Ground-state energy of soft matter in 6 dimensions with the dome-shaped repulsion max(0, 1 − (r/1.9)²)²

Identical classical particles lie in 6 dimensions at mean density 1, with the pair energy v(r) = max(0, 1 − (r/1.9)²)². They may coincide. Bound e₀, the infimum of the energy per particle e over all periodic configurations, with any cell and any number of particles in it.

Bounds are rounded outwards (lower ones down, upper ones up) after allowing for numerical error, which can move even a round value. Unless stated otherwise, gaps come from the printed bounds, and shares of the gap are rounded so that they add up.

Poisson summation gives, for any smooth and rapidly falling radial h,
e = [ĥ(0) − h(0)]/2 + ½ Σ n (v − h)(r) + ½ Σ m ĥ(k),
where n is the mean number of partners at distance r, m ≥ 0 is the Bragg intensity at |k| > 0 (1 for each reciprocal vector of a lattice), and transforms use exp(−2πik·x). The first term is Cohn and Kumar's bound if h ≤ v and ĥ ≥ 0. Numerically v̂(0) = 24.31, and v̂ dips to −0.22 at k = 0.83, so h = v isn't allowed. The E₆* crystal has its first Bragg shell at 1.290, and putting that at the dip would take (1.290/0.83)⁶ = 14 particles per site.

The best trial crystal from a wider scan, and four of its rivals, with each pair on a site costing v(0) = 1. Both v and e use the unrounded r, and e covers all shells, with the tail bounded.
crystal | per site | first three r (n) on other sites | v(r) | e, at most
E₆ | 10 | 1.894 (720), 2.679 (2700), 3.281 (7200) | 3.74×10⁻⁵, 0, 0 | 4.514
E₆ | 9 | 1.861 (648), 2.632 (2430), 3.224 (6480) | 0.00163, 0, 0 | 4.530
E₆ | 11 | 1.925 (792), 2.722 (2970), 3.333 (7920) | 0, 0, 0 | 5.01
E₆* | 10 | 1.857 (540), 2.275 (720), 2.937 (4320) | 0.00197, 0, 0 | 5.04
E₆* | 11 | 1.887 (594), 2.311 (792), 2.984 (4752) | 0.000183, 0, 0 | 5.06
Thick alternating slabs of two crystals do better: E₆ with 10 per site (volume 0.96 per particle, e ≤ 4.6376) and E₆ with 9 per site (volume 1.05 per particle, e ≤ 4.1974). The lever rule gives them 5/9 and 4/9 of the particles, so e₀ ≤ 4.442.

A certificate of degree 3. With x = 0.5πr² and y = πk²/0.5, the transform takes x, x², x³ times e⁻ˣ to 3 − y, 12 − 8y + y², 60 − 60y + 15y² − y³ times 0.5^(−3) e⁻ʸ. So
h = (0.994 + 0.0611x + 0.141x² − 0.0327x³) e⁻ˣ has
ĥ = 0.5^(−3) (0.9073 + 0.7729y − 0.3495y² + 0.0327y³) e⁻ʸ.
Interval arithmetic proves h ≤ v and ĥ ≥ 0. It's nearly tight at r = 0 (v = 1.000, h = 0.9940), r = 1.89 (v = 0.0001102, h = −2.304×10⁻⁶) and k = 0.97 (ĥ = 0.00039). With ĥ(0) = 7.2584 it gives e₀ ≥ 3.1.

Higher degrees, verified in the same way, with the best of five widths. Gaps are relative to the upper bound. The shells (uncertified) are the first with a weight over 0.001 in the relaxed optimum, the cheapest n, m ≥ 0 that obey Poisson's formula to that degree. No configuration need have them.
degree | x/πr² | r (n) | k (m) | lower bound | gap | seconds (for that width)
3 | 0.5 | 0 (6.24), 1.886 (818) | 0.974 (113) | 3.21 | 28% | 0.03
7 | 0.5 | 0 (7.4), 1.883 (747), 2.853 (5646) | 0.926 (89), 1.404 (672) | 3.811 | 14% | 0.04
15 | 0.5 | 0 (7.59), 1.882 (734), 2.784 (4123) | 0.919 (85.5), 1.36 (480) | 3.918 | 12% | 0.07
27 | 0.5 | 0 (7.6), 1.882 (733), 2.779 (4018) | 0.919 (85.3), 1.357 (467) | 3.924 | 12% | 0.1
Degree 41 gave no better verified bound. So 3.924 ≤ e₀ ≤ 4.442.

The gap, from unrounded values, shell by shell in the best trial state (within a slab, m is multiplied by its density):
crystal, per site | shell | n or m | share of gap
E₆, 10 | r = 0 | 9 | under 0.1%
E₆, 10 | r = 1.881 | 720 | 0.1%
E₆, 10 | k = 0.868 | 56.3 | 20.0%
E₆, 10 | k = 1.063 | 75 | 28.1%
E₆, 9 | r = 0 | 8 | under 0.1%
E₆, 9 | r = 1.876 | 648 | 0.9%
E₆, 9 | k = 0.87 | 51.4 | 13.1%
E₆, 9 | k = 1.066 | 68.6 | 20.6%
The density difference between the slabs, which is intensity near k = 0, supplies 1.7%. Farther shells supply 15.5%.

The last h also proves e₀ ≥ 4.424ρ − 0.5 at every density ρ. If no two particles are closer than r₀, h ≤ v is only needed beyond it, and degree 41 gives e ≥ 4.046 for r₀ = 0.2, e ≥ 4.211 for r₀ = 0.3 and e ≥ 5.087 for r₀ = 0.5. So no configuration that keeps all particles 0.5 apart can reach e₀.